Choosing N-representability conditions beyond P, Q and G: some out-of-plane π and unpaired electrons of Mn(CN)₂ with its Mn–C4 bond stretched to 2.25 Å

Mn(CN)₂, bent to 120°, with its Mn–C4 bond stretched from 1.99 to 2.25 Å. It lies in the xy plane. Bond lengths in Å: C2–N3, C4–N5 1.17. We keep 9 electrons in 9 atom-centred combinations of ROHF/def2-SVP orbitals of the sextet, and freeze the other 42. They are 1 = pz(C2), 2 = pz(N3), 3 = pz(C4), 4 = pz(N5), 5 = d(Mn), 6 = dxz(Mn), 7 = dyz(Mn), 8 = d′(Mn), 9 = dxy(Mn).

H = Σ h_pq E_pq + ½ Σ (pq|rs)(E_pq E_rs − δ_qr E_ps), where E_pq = a_p†a_q + b_p†b_q, and a and b annihilate up and down electrons. Our bounds are for this finite model, defined by these rounded integrals, with h_pq = h_qp, (pq|rs) = (qp|rs) = (rs|pq) and all others zero. Repulsion integrals under 2 were replaced by their mean field. All energies are in millihartree.
h11 = −2257, h22 = −1862, h33 = −2092, h44 = −1782, h55 = −4584, h66 = −4593, h77 = −4603, h88 = −4538, h99 = −4509, h12 = −165, h13 = −7, h14 = 1, h16 = −14, h17 = 22, h23 = 2, h24 = 1, h26 = −4, h27 = 6, h34 = −171, h36 = −13, h37 = −26, h46 = −2, h47 = −4, h58 = 9, h59 = 10, h67 = 3, h89 = 15
(11|11) = 613, (11|22) = 375, (11|33) = 142, (11|44) = 111, (11|55) = 251, (11|66) = 252, (11|77) = 256, (11|88) = 256, (11|99) = 258, (22|22) = 744, (22|33) = 111, (22|44) = 92, (22|55) = 165, (22|66) = 164, (22|77) = 166, (22|88) = 168, (22|99) = 168, (33|33) = 614, (33|44) = 376, (33|55) = 225, (33|66) = 225, (33|77) = 229, (33|88) = 230, (33|99) = 228, (44|44) = 742, (44|55) = 152, (44|66) = 152, (44|77) = 154, (44|88) = 154, (44|99) = 154, (55|55) = 869, (55|66) = 834, (55|77) = 805, (55|88) = 782, (55|99) = 786, (66|66) = 874, (66|77) = 807, (66|88) = 783, (66|99) = 788, (77|77) = 878, (77|88) = 814, (77|99) = 791, (88|88) = 846, (88|99) = 795, (99|99) = 836
(12|12) = 7, (19|19) = 2, (34|34) = 8, (56|56) = 19, (57|57) = 34, (58|58) = 38, (59|59) = 33, (67|67) = 34, (68|68) = 38, (69|69) = 33, (78|78) = 24, (79|79) = 33, (89|89) = 23
(11|12) = −11, (11|13) = −2, (11|16) = −3, (11|17) = 3, (11|37) = 2, (11|58) = −2, (11|59) = 4, (11|67) = −4, (22|12) = −14, (22|27) = 2, (22|58) = −2, (22|59) = 2, (33|13) = −2, (33|17) = −2, (33|34) = −10, (33|36) = −2, (33|37) = −2, (33|59) = −4, (33|67) = 3, (33|89) = −2, (44|34) = −14, (44|59) = −2, (55|12) = −5, (55|16) = 10, (55|17) = −14, (55|34) = −4, (55|36) = 6, (55|37) = 12, (55|58) = −2, (55|59) = −3, (55|67) = 2, (55|89) = −6, (66|12) = −5, (66|16) = 10, (66|17) = −14, (66|34) = −4, (66|36) = 7, (66|37) = 12, (66|89) = −5, (77|12) = −5, (77|16) = 9, (77|17) = −16, (77|34) = −4, (77|36) = 6, (77|37) = 13, (77|58) = 15, (88|12) = −5, (88|16) = 8, (88|17) = −14, (88|34) = −4, (88|36) = 6, (88|37) = 12, (88|58) = −2, (88|59) = −7, (88|67) = 3, (88|89) = −4, (99|12) = −5, (99|16) = 9, (99|17) = −14, (99|34) = −4, (99|36) = 6, (99|37) = 11, (99|58) = −18, (99|59) = −3, (99|67) = −4, (99|89) = −4
(57|68) = −4, (57|69) = 15, (57|78) = −8, (58|67) = 3, (58|89) = 2, (59|67) = −14, (59|89) = 8, (67|89) = −8, (68|79) = 17, (69|78) = −9, (69|79) = 2, (78|79) = −2

How cheaply can we bound the energy E of the lowest sextet to within 0.04? The variational 2-RDM (two-electron reduced density matrix) lower bound, or bootstrap, is a semidefinite program. Its unknowns are the one- and two-body moments (expectation values), and it minimizes ⟨H⟩ under conditions that the true state meets. The moments that it finds, the minimizer, need not be those of any state. They can be taken real, and averaged over spin rotations and the changes of orbitals' signs that leave H unchanged. For an open shell, averaging over rotations makes the program smaller but the bound weaker. We start with the sum rules ⟨N⟩ = 9, ⟨E_pq N⟩ = 9⟨E_pq⟩ and ⟨S²⟩ = 35/4, and with ⟨O†O⟩ ≥ 0 for every O that removes two electrons (the P condition), adds two (Q) or moves one (G). At each step we try further conditions, going on to larger ones, up to a limit, if none gains much. We shortlist them by their results, and from that list keep the cheapest that meets the target, or else the cheapest that gains at least two thirds as much as the best.

For orbital 1, say, α1 = a1†a1, β1 = b1†b1, α1′ = 1 − α1, n1 = E11, m1 = 2 − n1, q1 = n1 − 1, S1 is its spin, and s1 projects on single occupation. A configuration lists the number of electrons in each orbital. The upper bound comes from a trial state, here the lowest sextet eigenvector, at −18486.768. Its main configurations, with their weights rounded down, are 111111111 44.8%, 110211111 12.9%, 021111111 12.0%, 201111111 9.6%, 112011111 9.0%, 020211111 3.4%. Numbers are computed in floating point unless they are called proved. Proved bounds are rounded outwards. Unproved energies and gains can be off by 1 in their last digit, as we round them so that they add up. Working uses the printed numbers, an expectation value given without working uses the unrounded moments, and a 0 may be a small number rounded.

Step 1. P, Q and G give −18487.637, which leaves a gap of 0.869. We show a few of the moments, rounded, in units of 10⁻⁴. We mostly pick ones that differ a lot from the trial state's, or that a test below depends on.
moment | meaning | trial state | minimizer
S1·S7 | spin correlation of pz(C2) and dyz(Mn) | −92 | −222
S2·S7 | spin correlation of pz(N3) and dyz(Mn) | 95 | 55
S3·S7 | spin correlation of pz(C4) and dyz(Mn) | −46 | −163
E71 | an electron from pz(C2) to dyz(Mn) | 671 | 746
E16E71 | electrons from dxz(Mn) to pz(C2) and from pz(C2) to dyz(Mn) | −70 | −211
E61E36 | electrons from pz(C2) to dxz(Mn) and from dxz(Mn) to pz(C4) | −60 | 564
E71E37 | electrons from pz(C2) to dyz(Mn) and from dyz(Mn) to pz(C4) | −113 | −1386
Against the trial state, the minimizer changes the terms of H that move no electrons by −0.11. Among the others, it saves most on moving an electron from pz(C2) to dyz(Mn) (−0.80), then an electron from pz(C4) to dyz(Mn) (−0.71), then an electron from pz(C2) to dxz(Mn) (−0.32).

Erdahl's T1 condition is ⟨O†O + OO†⟩ ≥ 0 for any sum O of products of three annihilators. The three-body terms cancel. T2 is like T1, but for products of a creator followed by two annihilators. The negative eigenvalues of the whole T1 matrix, over spin orbitals, add up to −8768 in those units, with most weight on products of the orbitals 127 (6%), 347 (5%), 126 (3%) and 346 (3%). Those of T2 add up to −38876, led by 3†12 (1%), 1†34 (1%), 7†12 (1%) and 7†34 (1%).

To find the numbered tests, we scan thousands of simple inequalities at the minimizer, and pick a few that it breaks, favouring short ones with a large estimated gain.

(1) An odd number of electrons in pz(C2), pz(N3) and dyz(Mn) leaves a net spin. With Y = q1 + q2 + q7 and T = S1 + S2 + S7, Y + 2Tz is odd, so its square is at least 1, and averaging over rotations gives 3Y² + 4T² ≥ 3.
⟨Y²⟩ = ⟨3 − s1 − s2 − s7 + 2 q1q2 + 2 q1q7 + 2 q2q7⟩ = 30000 − 6724 − 6758 − 9924 + 2(−3218) + 2(−40) + 2(−10) = 58
⟨T²⟩ = ⟨¾ s1 + ¾ s2 + ¾ s7 + 2 S1·S2 + 2 S1·S7 + 2 S2·S7⟩ = ¾(6724) + ¾(6758) + ¾(9924) + 2(−5018) + 2(−222) + 2(55) = 7184.5
⟨3Y² + 4T² − 3⟩ = 3(58) + 4(7184.5) − 30000 = −1088, which is impossible. The trial state gives 164.

(2) This tests the amplitude for moving an electron from dxz(Mn) to dyz(Mn) with the T1 operators u = a1a2a7 and v = a1a2a6, writing (u,v) for ⟨u†v + vu†⟩.
(u,u) = ⟨α1α2α7 + α1′α2′α7′⟩ = ⟨¼ + ¼ q1q2 + ¼ q1q7 + ¼ q2q7 + ⅓ S1·S2 + ⅓ S1·S7 + ⅓ S2·S7⟩ = 2500 + ¼(−3218) + ¼(−40) + ¼(−10) + ⅓(−5018) + ⅓(−222) + ⅓(55) ≈ −45, which is already impossible
(v,v) = ⟨α1α2α6 + α1′α2′α6′⟩ = ⟨¼ + ¼ q1q2 + ¼ q1q6 + ¼ q2q6 + ⅓ S1·S2 + ⅓ S1·S6 + ⅓ S2·S6⟩ = 2500 + ¼(−3218) + ¼(−17) + ¼(−3) + ⅓(−5018) + ⅓(−144) + ⅓(102) ≈ 3.8
(u,v) = ⟨−a7†a6 + a7†a6α1 + a7†a6α2⟩ = ⟨−⅙ E76 + ⅙ E76q1 + ⅙ E76q2 − ⅙ E16E71 − ⅙ E26E72⟩ = −⅙(−11) + ⅙(26) + ⅙(13) − ⅙(−211) − ⅙(2) ≈ 43
For O = 2u − v, (O,O) = 4(−45) + 3.8 − 4(43) ≈ −348, which is impossible. The trial state gives 3.5.

T2′ extends T2 by letting each of its two squares add its own single annihilators, on any of the same orbitals, to O.
(3) This tests the amplitude for moving an electron from pz(C2) to pz(C4) with the T2′ operators u = E67a1, v = q6a1 and w = E63a7.
(u,u) = ⟨½ − ½ q1q6 + ½ q1q7 − ½ q6q7 − 2 S6·S7⟩ = 5000 − ½(−17) + ½(−40) − ½(0) − 2(2467) = 54.5
(v,v) = ⟨1 − s6⟩ = 10000 − 9971 = 29
(w,w) = ⟨½ − ½ q3q6 + ½ q3q7 − ½ q6q7 − 2 S3·S6⟩ = 5000 − ½(−8) + ½(−24) − ½(0) − 2(−92) = 5176
(u,v) = ⟨½ E76 − E76m6 + ½ E76q1⟩ = ½(−11) − 6 + ½(26) = 1.5
(u,w) = ⟨−½ E61E36 + ½ E71E37⟩ = −½(564) + ½(−1386) = −975
(v,w) = ⟨½ E71E36⟩ = ½(−671) = −335.5
For O = 7u + 3v + w, (O,O) = 49(54.5) + 9(29) + 5176 + 42(1.5) + 14(−975) + 6(−335.5) = −7492.5, which is impossible. The trial state gives 6640. Mixing in 7492.5/14132.5 ≈ 53% of the trial state would repair it, so alone it can close at most that much of the gap.

Braces limit O to some orbitals. Three sets in braces give the orbitals for each of O's three factors. Doublet or quartet limits O to that spin. We can ask that a few orbitals have a positive reduced density matrix, with only the electron numbers and spins that the other orbitals can complete. Its higher moments are new unknowns, shared with any other condition on those orbitals.
A condition's cost is its number of Lagrange multipliers: one for an equation or inequality, and r(r + 1)/2 for each spin block with r rows, which makes 10044 for P, Q and G. Its least eigenvalue is that of its matrix at the current minimizer, in the moments' units, with a row for each distinct product of operators. Its gain is the rise in the bound when we add it and solve again. A density matrix has a row for each allowed state. Higher moments are chosen to make the least eigenvalue as large as possible, even where kept conditions share them.
To search for good orbitals for a type of condition, we estimate the gains of many choices, solve with up to three of the most promising, and list the best. Other candidates may just take the orbitals of a numbered test. In all we solve with 14 conditions, and list 9.
condition | cost | least eigenvalue | gain
(3) alone | 1 | – | 0.039
(2) with any coefficients | 3 | −70 | 0.107
density matrix of {1,2,7} | 103 | −3.2 | 0.107
T2 on {3,6,7,9}†{4}{1,3} | 172 | −96 | 0.180
T1 on {4}{1,3,6}{1,3,4,7} | 174 | −184 | 0.256
quartet T1 on {1,2,4,6,7,8} | 210 | −78 | 0.123
T1 on {1,2,6,7} | 220 | −70 | 0.195
T2′ on {3,4,7} | 606 | −43 | 0.078
doublet T2 on {1,6,7}†{6,7}{3,4,6,7} | 666 | −152 | 0.171
We keep T2 on {3,6,7,9}†{4}{1,3}, and the gap falls to 0.689.

Step 2.
moment | meaning | trial state | minimizer
S1·S7 | spin correlation of pz(C2) and dyz(Mn) | −92 | −234
S3·S7 | spin correlation of pz(C4) and dyz(Mn) | −46 | −124
S4·S8 | spin correlation of pz(N5) and d′(Mn) | 29 | 91
E71 | an electron from pz(C2) to dyz(Mn) | 671 | 741
E36E73 | electrons from dxz(Mn) to pz(C4) and from pz(C4) to dyz(Mn) | 30 | 88

The negative eigenvalues of T1 add up to −6247, led by 127 (5%), 123 (4%), 345 (4%) and 124 (3%). Those of T2 add up to −26314, led by 7†12 (1%), 3†12 (1%), 1†34 (1%) and 8†34 (1%).

(4) This tests the amplitude for moving an electron from dxz(Mn) to dyz(Mn) with the T1 operators u = a3a4a7 and v = a3a4a6.
(u,u) = ⟨α3α4α7 + α3′α4′α7′⟩ = ⟨¼ + ¼ q3q4 + ¼ q3q7 + ¼ q4q7 + ⅓ S3·S4 + ⅓ S3·S7 + ⅓ S4·S7⟩ = 2500 + ¼(−3276) + ¼(−25) + ¼(−1) + ⅓(−5010) + ⅓(−124) + ⅓(87) ≈ −7.8, which is already impossible
(v,v) = ⟨α3α4α6 + α3′α4′α6′⟩ = ⟨¼ + ¼ q3q4 + ¼ q3q6 + ¼ q4q6 + ⅓ S3·S4 + ⅓ S3·S6 + ⅓ S4·S6⟩ = 2500 + ¼(−3276) + ¼(−8) + ¼(2) + ⅓(−5010) + ⅓(−67) + ⅓(68) ≈ 9.8
(u,v) = ⟨−a7†a6 + a7†a6α3 + a7†a6α4⟩ = ⟨−⅙ E76 + ⅙ E76q3 + ⅙ E76q4 − ⅙ E36E73 − ⅙ E46E74⟩ = −⅙(−11) + ⅙(−8) + ⅙(−10) − ⅙(88) − ⅙(−33) ≈ −10.3
For O = 2u + v, (O,O) = 4(−7.8) + 9.8 + 4(−10.3) ≈ −63, which is impossible. The trial state gives 2.1.

(5) An odd number of electrons in pz(C4), pz(N5) and dyz(Mn) leaves a net spin. With Y = q3 + q4 + q7 and T = S3 + S4 + S7, Y + 2Tz is odd, so 3Y² + 4T² ≥ 3.
⟨Y²⟩ = ⟨3 − s3 − s4 − s7 + 2 q3q4 + 2 q3q7 + 2 q4q7⟩ = 30000 − 6696 − 6712 − 9919 + 2(−3276) + 2(−25) + 2(−1) = 69
⟨T²⟩ = ⟨¾ s3 + ¾ s4 + ¾ s7 + 2 S3·S4 + 2 S3·S7 + 2 S4·S7⟩ = ¾(6696) + ¾(6712) + ¾(9919) + 2(−5010) + 2(−124) + 2(87) ≈ 7401
⟨3Y² + 4T² − 3⟩ = 3(69) + 4(7401) − 30000 = −189, which is impossible. The trial state gives 53.

(6) This tests the spins and occupations of pz(C4), pz(N5) and d′(Mn) with the T2 operators u = E83a4, v = E84a3 and w = E19a4.
(u,u) = ⟨½ + ½ q3q4 − ½ q3q8 − ½ q4q8 − 2 S3·S8⟩ = 3307
(v,v) = ⟨½ + ½ q3q4 − ½ q3q8 − ½ q4q8 − 2 S4·S8⟩ = 3180
(w,w) = ⟨½ − ½ q1q4 − ½ q1q9 + ½ q4q9 − 2 S1·S9⟩ = 4955
(u,v) = ⟨−¼ − ¼ q3q4 + ¼ q3q8 + ¼ q4q8 − S3·S4 + S3·S8 + S4·S8⟩ = 3448
(u,w) = ⟨E91E83⟩ = 562
(v,w) = ⟨−½ E91E83⟩ = −281
For O = 7u − 7v − w, (O,O) = 49(3307) + 49(3180) + 4955 − 98(3448) − 14(562) + 14(−281) = −26888, which is impossible. The trial state gives 5854. So alone it can close at most 26888/32742 ≈ 82% of the gap.

We solve with 15 conditions, and list 11.
condition | cost | least eigenvalue | gain
(6) alone | 1 | – | 0.004
(6) with any coefficients | 6 | −272 | 0.004
T1 on {3}{4}{6,7} | 13 | −13 | 0.086
T1 on {1}{2,9}{6,7,9} | 81 | −76 | 0.127
T2′ on {1,5} | 81 | −0.17 | 0.000
(5) for every choice of orbitals | 84 | – | 0.058
doublet T2 on {1,2,7}†{9}{1,2,6} | 171 | −150 | 0.040
T1 on {4}{1,3,6}{1,3,4,7} | 174 | −25 | 0.108
quartet T1 on {3,4,6,7,8,9} | 210 | −13 | 0.096
T1 on {3,4,6,7} | 220 | −42 | 0.126
T2 on {1,2,6,7}†{1,2}{6,7} | 664 | −74 | 0.096
We keep T1 on {3}{4}{6,7}, and the gap falls to 0.603.

Step 3.
moment | meaning | trial state | minimizer
S1·S7 | spin correlation of pz(C2) and dyz(Mn) | −92 | −239
S3·S8 | spin correlation of pz(C4) and d′(Mn) | −23 | 37
S4·S8 | spin correlation of pz(N5) and d′(Mn) | 29 | 100
E71 | an electron from pz(C2) to dyz(Mn) | 671 | 737
E16E71 | electrons from dxz(Mn) to pz(C2) and from pz(C2) to dyz(Mn) | −70 | −212

The negative eigenvalues of T1 add up to −6581, led by 127 (5%), 123 (4%), 124 (4%) and 134 (4%). Those of T2 add up to −28029, led by 7†12 (1%), 3†12 (1%), 8†34 (1%) and 7†34 (1%).

(7) This tests the spins and occupations of pz(C4), pz(N5) and d′(Mn) with the T2 operators u = E83a4 and v = E84a3.
(u,u) = ⟨½ + ½ q3q4 − ½ q3q8 − ½ q4q8 − 2 S3·S8⟩ = 5000 + ½(−3277) − ½(0) − ½(−1) − 2(37) = 3288
(v,v) = ⟨½ + ½ q3q4 − ½ q3q8 − ½ q4q8 − 2 S4·S8⟩ = 5000 + ½(−3277) − ½(0) − ½(−1) − 2(100) = 3162
(u,v) = ⟨−¼ − ¼ q3q4 + ¼ q3q8 + ¼ q4q8 − S3·S4 + S3·S8 + S4·S8⟩ = −2500 − ¼(−3277) + ¼(0) + ¼(−1) − (−5011) + 37 + 100 = 3467
For O = u − v, (O,O) = 3288 + 3162 − 2(3467) = −484, which is impossible. The trial state gives 16.5.

(8) This tests the amplitude for moving an electron from dxz(Mn) to dyz(Mn) with the T1 operators u = a1a2a7, v = a1a2a6 and w = a1a3a7.
(u,u) = ⟨α1α2α7 + α1′α2′α7′⟩ = ⟨¼ + ¼ q1q2 + ¼ q1q7 + ¼ q2q7 + ⅓ S1·S2 + ⅓ S1·S7 + ⅓ S2·S7⟩ = −47, which is already impossible
(v,v) = ⟨α1α2α6 + α1′α2′α6′⟩ = ⟨¼ + ¼ q1q2 + ¼ q1q6 + ¼ q2q6 + ⅓ S1·S2 + ⅓ S1·S6 + ⅓ S2·S6⟩ = −5, which is already impossible
(w,w) = ⟨α1α3α7 + α1′α3′α7′⟩ = ⟨¼ + ¼ q1q3 + ¼ q1q7 + ¼ q3q7 + ⅓ S1·S3 + ⅓ S1·S7 + ⅓ S3·S7⟩ = 2364
(u,v) = ⟨−a7†a6 + a7†a6α1 + a7†a6α2⟩ = ⟨−⅙ E76 + ⅙ E76q1 + ⅙ E76q2 − ⅙ E16E71 − ⅙ E26E72⟩ = 47
(u,w) = ⟨−a3†a2 + a3†a2α1 + a3†a2α7⟩ = ⟨−⅙ E32 + ⅙ E32q1 + ⅙ E32q7 − ⅙ E12E31 − ⅙ E72E37⟩ = −72
(v,w) = ⟨a3†a7†a6a2⟩ = ⟨⅙ E32E76 − ⅙ E72E36⟩ = 6
For O = 20u − 13v + w, (O,O) = 400(−47) + 169(−5) + 2364 − 520(47) + 40(−72) − 26(6) = −44757, which is impossible. The trial state gives 1524.

We solve with 14 conditions, and list 9.
condition | cost | least eigenvalue | gain
(7) alone | 1 | – | 0.003
(8) alone | 1 | – | 0.088
(8) with any coefficients | 6 | −79 | 0.093
density matrix of {3,4,8} | 103 | −12 | 0.007
doublet T2 on {5,8}†{3,4}{1,3,4} | 136 | −150 | 0.013
T1 on {2}{1,3}{4,6,7,9} | 172 | −80 | 0.149
T2′ on {1,2,7} | 606 | −57 | 0.039
quartet T1 on {1,2,3,5,6,7,9} | 630 | −82 | 0.113
T2 on {1,2,6,7}†{1,2}{6,7} | 664 | −78 | 0.095
We keep T1 on {2}{1,3}{4,6,7,9}, and the gap falls to 0.454.

Step 4.
moment | meaning | trial state | minimizer
S3·S7 | spin correlation of pz(C4) and dyz(Mn) | −46 | −106
S4·S8 | spin correlation of pz(N5) and d′(Mn) | 29 | 79
E73 | an electron from pz(C4) to dyz(Mn) | −435 | −489
E21q3 | an electron from pz(C2) to pz(N3), times excess electrons in pz(C4) | −557 | −614
E51E35 | electrons from pz(C2) to d(Mn) and from d(Mn) to pz(C4) | −73 | −1048
Against the trial state, the minimizer changes the terms of H that move no electrons by −0.09. Among the others, it saves most on moving an electron from pz(C4) to dyz(Mn) (−0.35), then an electron from pz(C2) to dyz(Mn) (−0.31), then an electron from pz(C2) to dxz(Mn) (−0.18).

The negative eigenvalues of T1 add up to −5843, led by 134 (5%), 345 (4%), 234 (4%) and 125 (4%). Those of T2 add up to −24250, led by 1†34 (1%), 2†34 (1%), 5†34 (1%) and 5†12 (1%).

(9) This tests the amplitude for moving an electron from pz(C2) to pz(C4) with the T2 operators u = E56a1, v = E53a2 and w = E53a6.
(u,u) = ⟨½ − ½ q1q5 + ½ q1q6 − ½ q5q6 − 2 S5·S6⟩ = 5000 − ½(1) + ½(−15) − ½(−1) − 2(2491) = 10.5
(v,v) = ⟨½ + ½ q2q3 − ½ q2q5 − ½ q3q5 − 2 S3·S5⟩ = 5000 + ½(23) − ½(−1) − ½(0) − 2(−4) = 5020
(w,w) = ⟨½ − ½ q3q5 + ½ q3q6 − ½ q5q6 − 2 S3·S5⟩ = 5000 − ½(0) + ½(−7) − ½(−1) − 2(−4) = 5005
(u,v) = ⟨½ E12E63⟩ = ½(−579) = −289.5
(u,w) = ⟨−½ E51E35 + ½ E61E36⟩ = −½(−1048) + ½(41) = 544.5
(v,w) = ⟨½ E62q3 − ½ E62q5⟩ = ½(−6) − ½(−1) = −2.5
For O = 13u + v − w, (O,O) = 169(10.5) + 5020 + 5005 + 26(−289.5) − 26(544.5) − 2(−2.5) = −9879.5, which is impossible. The trial state gives 8301. So alone it can close at most 9879.5/18180.5 ≈ 54% of the gap.

(10) This tests the amplitude for moving an electron from pz(C2) to pz(N3) with the T1 operators u = a1a3a4, v = a2a3a4 and w = a2a4a7.
(u,u) = ⟨α1α3α4 + α1′α3′α4′⟩ = ⟨¼ + ¼ q1q3 + ¼ q1q4 + ¼ q3q4 + ⅓ S1·S3 + ⅓ S1·S4 + ⅓ S3·S4⟩ = 10
(v,v) = ⟨α2α3α4 + α2′α3′α4′⟩ = ⟨¼ + ¼ q2q3 + ¼ q2q4 + ¼ q3q4 + ⅓ S2·S3 + ⅓ S2·S4 + ⅓ S3·S4⟩ = 7
(w,w) = ⟨α2α4α7 + α2′α4′α7′⟩ = ⟨¼ + ¼ q2q4 + ¼ q2q7 + ¼ q4q7 + ⅓ S2·S4 + ⅓ S2·S7 + ⅓ S4·S7⟩ = 2566
(u,v) = ⟨−a2†a1 + a2†a1α3 + a2†a1α4⟩ = ⟨−⅙ E21 + ⅙ E21q3 + ⅙ E21q4 − ⅙ E31E23 − ⅙ E41E24⟩ = −15
(u,w) = ⟨−a2†a7†a3a1⟩ = ⟨−⅙ E21E73 + ⅙ E71E23⟩ = 189
(v,w) = ⟨a7†a3 − a7†a3α2 − a7†a3α4⟩ = ⟨⅙ E73 − ⅙ E73q2 − ⅙ E73q4 + ⅙ E23E72 + ⅙ E43E74⟩ = −30
For O = 20u + 13v − w, (O,O) = 400(10) + 169(7) + 2566 + 520(−15) − 40(189) − 26(−30) = −6831, which is impossible. The trial state gives 1166. So alone it can close at most 6831/7997 ≈ 85% of the gap.

We solve with 20 conditions, and list 12. From a long list like this one we also drop some at random, but never the best of all.
condition | cost | least eigenvalue | gain
(9) alone | 1 | – | 0.005
(10) alone | 1 | – | 0.013
(9) with any coefficients | 6 | −64 | 0.010
T1 on {4}{1,2}{3,7} | 46 | −14 | 0.016
T2 on {1,2,6}†{4}{1,3} | 99 | −14 | 0.016
T1 on {1,2,6}{1,2,6}{1,2,7} | 163 | −82 | 0.049
density matrices of {1,2,6}, {1,2,7}, {1,2,9} and {4,5,6} | 412 | −12 | 0.037
T2′ on {1,2,7} | 606 | −67 | 0.012
quartet T1 on {1,2,3,4,5,6,7} | 630 | −49 | 0.063
quartet T1 on {1,2,3,5,6,7,9} | 630 | −22 | 0.023
T1 on {1,2,3,6,7} | 875 | −96 | 0.172
T2 on {3,6,7}†{1,2,7}{1,2,6,7} | 1206 | −91 | 0.080
We keep T1 on {1,2,3,6,7}, and the gap falls to 0.282.

Step 5. The unit is now 10⁻⁵.
moment | meaning | trial state | minimizer
s7 | dyz(Mn) singly occupied | 99320 | 99253
S3·S7 | spin correlation of pz(C4) and dyz(Mn) | −464 | −1252
S4·S7 | spin correlation of pz(N5) and dyz(Mn) | 471 | 1150
E73 | an electron from pz(C4) to dyz(Mn) | −4348 | −4735
E43q5 | an electron from pz(C4) to pz(N5), times excess electrons in d(Mn) | 0 | 484

The negative eigenvalues of T1 add up to −49954, led by 345 (6%), 125 (6%), 124 (4%) and 348 (3%). Those of T2 add up to −226502, led by 5†12 (1%), 5†34 (1%), 8†34 (1%) and 9†12 (1%).

(11) The spin of d(Mn) can couple to dyz(Mn) only while that holds one electron, and S5·S7 is −¾ in a singlet and ¼ in a triplet. So S5·S7 ≤ ¼ s7.
⟨¼ s7 − S5·S7⟩ = ¼(99253) − 24830 = −16.75, which is impossible. The trial state gives 4.8.

(12) This tests the amplitude for moving an electron from pz(C4) to pz(N5) with the T2 operators u = E35a5 and v = E45a5.
(u,u) = ⟨½ − ½ s5 − ½ q3q5⟩ = 50000 − ½(99974) − ½(−26) = 26
(v,v) = ⟨½ − ½ s5 − ½ q4q5⟩ = 50000 − ½(99974) − ½(31) = −2.5, which is already impossible
(u,v) = ⟨−½ E43q5⟩ = −½(484) = −242
For O = u + v, (O,O) = 26 + (−2.5) + 2(−242) = −460.5, which is impossible. The trial state gives 0.

We solve with 27 conditions, and list 12.
condition | cost | least eigenvalue | gain
density matrix of {5,7} | 15 | −8.5 | 0.003
(11) for every choice of orbitals | 72 | – | 0.003
density matrix of {3,4,5} | 103 | −31 | 0.005
(12) for every choice of orbitals | 252 | – | 0.017
quartet T1 on {1,2,3,4,5,6,7,8} | 1596 | −407 | 0.025
T1 on {5,8}{3,4,6,9}{5,6,7,8,9} | 1849 | −335 | 0.033
T2 on {1,2,5,8}†{1,2,3,4}{1,2,3,4} | 2380 | −1460 | 0.016
T1 on {3,4,5,7,8,9} | 2695 | −877 | 0.034
quartet T1 | 3570 | −635 | 0.037
T2′ on {2,3,5,7,8,9}†{3,4}{4,5,9} | 3705 | −1074 | 0.016
T2 on {1,2,3,4,5,6,9}†{3,4}{3,4,5,8} | 4200 | −1294 | 0.027
T1 on {1,3,4,6,7,8,9} | 6958 | −757 | 0.091
We keep T1 on {1,3,4,6,7,8,9}, and the gap falls to 0.191.

Step 6.
moment | meaning | trial state | minimizer
S1·S9 | spin correlation of pz(C2) and dxy(Mn) | −241 | 180
S2·S9 | spin correlation of pz(N3) and dxy(Mn) | 413 | 97
E73 | an electron from pz(C4) to dyz(Mn) | −4348 | −4563
E51E35 | electrons from pz(C2) to d(Mn) and from d(Mn) to pz(C4) | −729 | −12335
E91E53 | electrons from pz(C2) to dxy(Mn) and from pz(C4) to d(Mn) | −1 | −3607

The negative eigenvalues of T1 add up to −42129, led by 345 (7%), 125 (7%), 128 (3%) and 129 (3%). Those of T2 add up to −189641, led by 5†12 (2%), 5†34 (2%), 2†34 (1%) and 1†15 (1%).

(13) This tests the amplitude for moving an electron from pz(C2) to pz(C4) with the T2 operators u = E59a1, v = E19a9 and w = E53a9.
(u,u) = ⟨½ − ½ q1q5 + ½ q1q9 − ½ q5q9 − 2 S5·S9⟩ = 9
(v,v) = ⟨½ − ½ s9 − ½ q1q9⟩ = 6
(w,w) = ⟨½ − ½ q3q5 + ½ q3q9 − ½ q5q9 − 2 S3·S5⟩ = 50505
(u,v) = ⟨−E51E91⟩ = 0
(u,w) = ⟨−½ E51E35 + ½ E91E39⟩ = 5740
(v,w) = ⟨½ E91E53⟩ = −1804
For O = 11u − 7v − w, (O,O) = 121(9) + 49(6) + 50505 − 154(0) − 22(5740) + 14(−1804) = −99648, which is impossible. The trial state gives 50526. So alone it can close at most 99648/150174 ≈ 66% of the gap.

We solve with 11 conditions, and list 9.
condition | cost | least eigenvalue | gain
(13) alone | 1 | – | 0.004
density matrix of {1,3,5,9} | 813 | −22 | 0.013
doublet T2 on {3,4,5}†{5,8}{1,3,4,5,6,7,8} | 2628 | −1043 | 0.021
quartet T1 | 3570 | −484 | 0.029
T2′ on {1,3,4,6,7} | 10455 | −75 | 0.072
T1 on {1,2,5}{2,3,4,5,8}{1,3,4,5,6,7,8,9} | 11410 | −1517 | 0.060
T1 on {1,2,5,8}{1,2,3,4,7,8}{2,3,4,5,6,7,8} | 11674 | −1473 | 0.059
T1 on {1,2,3,4,5,6,7,8} | 15792 | −1473 | 0.081
T2′ on {1,2,3,4,5,8}†{1,4,5}{2,3,4,5,7,9} | 25831 | −1957 | 0.044
We keep T2′ on {1,3,4,6,7}, and the gap falls to 0.119.

Step 7.
moment | meaning | trial state | minimizer
q4q5 | excess electrons in pz(N5) times excess electrons in d(Mn) | 0 | 14
S1·S9 | spin correlation of pz(C2) and dxy(Mn) | −241 | 120
S3·S9 | spin correlation of pz(C4) and dxy(Mn) | −231 | −570
E71 | an electron from pz(C2) to dyz(Mn) | 6714 | 6819
E54E65 | electrons from pz(N5) to d(Mn) and from d(Mn) to dxz(Mn) | −658 | −1172
Against the trial state, the minimizer changes the terms of H that move no electrons by −0.050. Among the others, it saves most on moving an electron from pz(C2) to dyz(Mn) (−0.105), then an electron from pz(C4) to dyz(Mn) (−0.079), then an electron from pz(C2) to dxz(Mn) (−0.033).

The negative eigenvalues of T1 add up to −36879, led by 345 (8%), 125 (7%), 128 (3%) and 129 (3%). Those of T2 add up to −160854, led by 5†12 (2%), 5†34 (2%), 3†12 (1%) and 1†15 (1%).

(14) This tests the amplitude for moving an electron from pz(N5) to dxz(Mn) with the T2 operators u = E58a4 and v = E56a8.
(u,u) = ⟨½ − ½ q4q5 + ½ q4q8 − ½ q5q8 − 2 S5·S8⟩ = 50000 − ½(14) + ½(0) − ½(3) − 2(24998) = −4.5, which is already impossible
(v,v) = ⟨½ − ½ q5q6 − ½ q5q8 + ½ q6q8 − 2 S5·S6⟩ = 50000 − ½(−6) − ½(3) + ½(−2) − 2(24923) = 154.5
(u,v) = ⟨−½ E54E65 + ½ E84E68⟩ = −½(−1172) + ½(−675) = 248.5
For O = 2u − v, (O,O) = 4(−4.5) + 154.5 − 4(248.5) = −857.5, which is impossible. The trial state gives 121.

condition | cost | least eigenvalue | gain
(14) alone | 1 | – | 0.003
T1 on {3,4}{1,3,4,5}{2,3,4,5} | 451 | −1193 | 0.020
density matrix of {4,5,6,8} | 813 | −6.0 | 0.006
T1 on {1,2,3,4,5,6,7,8} | 15792 | −1384 | 0.058
doublet T2 on {1,2,3,4,5,9} | 23436 | −1916 | 0.030
T2 on {1,3,5,8}†{1,2,3,4,9}{1,2,3,4,5,6,7} | 28486 | −1525 | 0.038
We keep T1 on {1,2,3,4,5,6,7,8}, and the gap falls to 0.061.

Step 8.
moment | meaning | trial state | minimizer
S1·S9 | spin correlation of pz(C2) and dxy(Mn) | −241 | 51
S3·S9 | spin correlation of pz(C4) and dxy(Mn) | −231 | −488
S4·S9 | spin correlation of pz(N5) and dxy(Mn) | 297 | 543
E71 | an electron from pz(C2) to dyz(Mn) | 6714 | 6773
E73 | an electron from pz(C4) to dyz(Mn) | −4348 | −4411

The negative eigenvalues of T1 add up to −10849, led by 129 (12%), 125 (11%), 349 (9%) and 345 (7%). Those of T2 add up to −47230, led by 9†12 (4%), 5†12 (3%), 9†34 (2%) and 5†34 (2%).

(15) While dxy(Mn) holds one electron, the other orbitals have spin 2 or 3, to make 5/2 in all. Then S9·S = ½(S² + S9² − (S − S9)²) is 7/4 or −5/4. So S9·S ≤ (7/4) s9.
⟨S9·S⟩ = ⟨¾ s9 + S1·S9 + S2·S9 + S3·S9 + S4·S9 + S5·S9 + S6·S9 + S7·S9 + S8·S9⟩ = ¾(99997) + 51 + 213 + (−488) + 543 + 24999 + 24936 + 24822 + 24997 ≈ 175071
⟨(7/4) s9 − S9·S⟩ = (7/4)(99997) − 175071 ≈ −76, which is impossible. The trial state gives 1.2.

condition | cost | least eigenvalue | gain
(15) alone | 1 | – | 0.002
(15) for every choice of orbitals | 9 | – | 0.002
density matrices of {1,2,5,9} and {1,2,7,9} | 1626 | −25 | 0.007
T1 on {1,3,9}{3,5,9}{2,4,5,6,7} | 2656 | −668 | 0.011
doublet T2 on {1,2,5,7,9}†{1,5,9}{2,5,6,7,9} | 8515 | −1059 | 0.010
T2 on {1,2,3,4,5,9}†{1,5,9}{1,2,5,6,7,8,9} | 23796 | −1051 | 0.013
all of T1 | 32490 | −767 | 0.016
T2′ on {1,2,3,5,9}†{1,2,3,4,9}{1,3,5,6,7,8,9} | 62911 | −1191 | 0.022
We keep T2′ on {1,2,3,5,9}†{1,2,3,4,9}{1,3,5,6,7,8,9}, and the gap falls to 0.039.

These eight additions cost 97348, and meet the target. Leaving out each addition in turn would lose 0.000, 0.000, 0.000, 0.000, 0.000, 0.034, 0.011 and 0.022. So T1 on {1,3,4,6,7,8,9}, the costliest that the target can spare, could now be dropped, which would save 6958 and leave a gap of 0.039. For comparison, P, Q and G would leave 0.085 with all of T1 at a cost of 32490, or 0.008 with all of T2′ at a cost of 332028.

For the member of the multiplet with Sz = S, which S₊ annihilates, instead of the average over rotations, P, Q and G alone would cost 29151 and leave an energy gap of 0.019.

For the conditions that we kept, the Lagrange multipliers write H as a constant plus terms with nonnegative expectation values (a sum-of-squares certificate, too long to print). Rounding them and the trial state, checking in exact arithmetic and rounding the result outwards proves −18486.808 ≤ E ≤ −18486.768.
Evaluating the certificate in the trial state shows where the remaining gap is, rounded so as to add up: 0.001 in P, 0.002 in Q, 0.010 in G, 0.009 in T2′ on {1,3,4,6,7}, 0.007 in T1 on {1,2,3,4,5,6,7,8} and 0.010 in T2′ on {1,2,3,5,9}†{1,2,3,4,9}{1,3,5,6,7,8,9}. The other conditions have under 0.001 each.